Thermal correlation of the spin-½ XXZ model on the NbO net at T = 20

The infinite NbO net has sites A, B and C in each cell (x,y,z). The bonds are A–B, A–B(−1,−1,0), A–C, A–C(−1,0,−1), B–C(0,1,0), B–C(0,0,−1) and their translates, where a bare letter means cell 0. Each site has Pauli matrices X, Y, Z, and H is the sum of −XᵢXⱼ − YᵢYⱼ − 3 ZᵢZⱼ over bonds. Bound ⟨Z₁Z₂⟩, where spin 1 is on A and spin 2 is on B, in any equilibrium state at temperature T = 20 that has all of H's symmetries.

Bounds are rounded outwards (lower ones down, upper ones up), unless marked "about". Gaps come from the printed numbers.

In equilibrium no local operator a can lower the free energy, which gives the energy–entropy balance ⟨a†[H,a]⟩/T ≥ ⟨a†a⟩ ln(⟨a†a⟩/⟨aa†⟩). The right side is convex, and so at least its tangent (1 + t)⟨a†a⟩ − c⟨aa†⟩ whenever c ≥ eᵗ.

Number the nearby sites 3 = B(−1,−1,0), 4 = C, 5 = C(−1,0,−1), 6 = A(1,1,0), 7 = C(0,1,0), 8 = C(0,0,−1). Then [H, X₁] = 2iZ₁Y₂ − 6iY₁Z₂ + 2iZ₁Y₃ − 6iY₁Z₃ + 2iZ₁Y₄ − 6iY₁Z₄ + 2iZ₁Y₅ − 6iY₁Z₅ and [H, Z₁] = 2iY₁X₂ − 2iX₁Y₂ + 2iY₁X₃ − 2iX₁Y₃ + 2iY₁X₄ − 2iX₁Y₄ + 2iY₁X₅ − 2iX₁Y₅, and so on. Symmetry, with complex conjugation, reduces the averages needed below to m₁ = ⟨Z₁Z₂⟩, m₂ = ⟨X₁X₂⟩, m₃ = ⟨Z₂Z₃⟩, m₄ = ⟨Z₂Z₄⟩, m₅ = ⟨X₂X₃⟩ and m₆ = ⟨X₂X₄⟩. Each inequality is scaled to whole numbers.

For a lower bound:
a = X₁X₂ − Y₁Y₂ has ⟨a†a⟩ = 2 + 2m₁, ⟨aa†⟩ = 2 + 2m₁ and ⟨a†[H,a]⟩ = 72m₁ + 24m₂ + 24m₃ + 48m₄, and with t = 0, c = 1 gives 3m₁ + m₂ + m₃ + 2m₄ ≥ 0.
a = X₂ + X₁ + iY₁Z₂ has ⟨a†a⟩ = 3 − 2m₁ + 4m₂, ⟨aa†⟩ = 3 + 2m₁ and ⟨a†[H,a]⟩ = −8 + 68m₁ + 16m₂ − 12m₃ − 24m₄ + 4m₅ + 8m₆, and with t = 1/8, c = 17/15 gives −45 + 950m₁ − 444m₂ − 72m₃ − 144m₄ + 24m₅ + 48m₆ ≥ 0.
a = X₂ − X₁ − iY₁Z₂ + iZ₁Y₂ has ⟨a†a⟩ = 4 − 4m₁ − 8m₂, ⟨aa†⟩ = 4 + 4m₁ and ⟨a†[H,a]⟩ = −32 + 104m₁ + 112m₂ − 24m₃ − 48m₄ − 16m₅ − 32m₆, and with t = −1/4, c = 11/14 gives −51 + 397m₁ + 406m₂ − 42m₃ − 84m₄ − 28m₅ − 56m₆ ≥ 0.
Added with weights 526, 5, 4, these make −429 + 7916m₁ − 70m₂ − 2m₃ − 4m₄ + 8m₅ + 16m₆ ≥ 0. As no m exceeds 1 in size, m₁ ≥ 329/7916, about 0.042.

For an upper bound:
a = X₁X₂ + Y₁Y₂ has ⟨a†a⟩ = 2 − 2m₁, ⟨aa†⟩ = 2 − 2m₁ and ⟨a†[H,a]⟩ = 72m₁ + 24m₂ − 24m₃ − 48m₄, and with t = 0, c = 1 gives 3m₁ + m₂ − m₃ − 2m₄ ≥ 0.
a = X₂ + X₁ − iY₁Z₂ − iZ₁Y₂ has ⟨a†a⟩ = 4 + 4m₁, ⟨aa†⟩ = 4 − 4m₁ + 8m₂ and ⟨a†[H,a]⟩ = 16 + 88m₁ + 48m₂ + 24m₃ + 48m₄, and with t = 1, c = 11/4 gives 19 − 73m₁ + 122m₂ + 6m₃ + 12m₄ ≥ 0.
a = X₂ − X₁ + iY₁Z₂ − iZ₁Y₂ has ⟨a†a⟩ = 4 + 4m₁, ⟨aa†⟩ = 4 − 4m₁ − 8m₂ and ⟨a†[H,a]⟩ = 32 + 104m₁ + 48m₂ + 24m₃ + 48m₄, and with t = 1, c = 11/4 gives 23 − 69m₁ − 98m₂ + 6m₃ + 12m₄ ≥ 0.
Added with weights 71, 5, 7, these make 256 − 635m₁ − 5m₂ + m₃ + 2m₄ ≥ 0. As no m exceeds 1 in size, m₁ ≤ 264/635, about 0.416.

Imposing this for every a on k connected sites, at 12 equally spaced t up to ±0.6875, with stationarity and positive density matrices on k + 1 sites, is a semidefinite program. Gaps are relative to a 14-site cluster's uncertified 0.15.
k | shapes of k sites | unknown averages | m₁ ≥ | m₁ ≤ | gap | time
1 | 1 | 2 | −0.202 | 1.000 | 801% | 0.06 s
2 | 1 | 6 | 0.058 | 0.401 | 229% | 0.1 s
3 | 2 | 49 | 0.088 | 0.304 | 144% | 1 s

At k = 3, the range is [−1.000, 1.000] without the balance inequalities, [0.088, 1.000] with only the negative t, [0.080, 0.305] with only the positive t, and [0.086, 0.328] with four t up to ±0.5625. Leaving out stationarity changes neither end by as much as 0.001. At other temperatures, with the t spaced to suit, it is [0.032, 0.044] at T = 80, [0.058, 0.102] at T = 40, [0.107, 0.835] at T = 10 and [0.100, 1.000] at T = 5.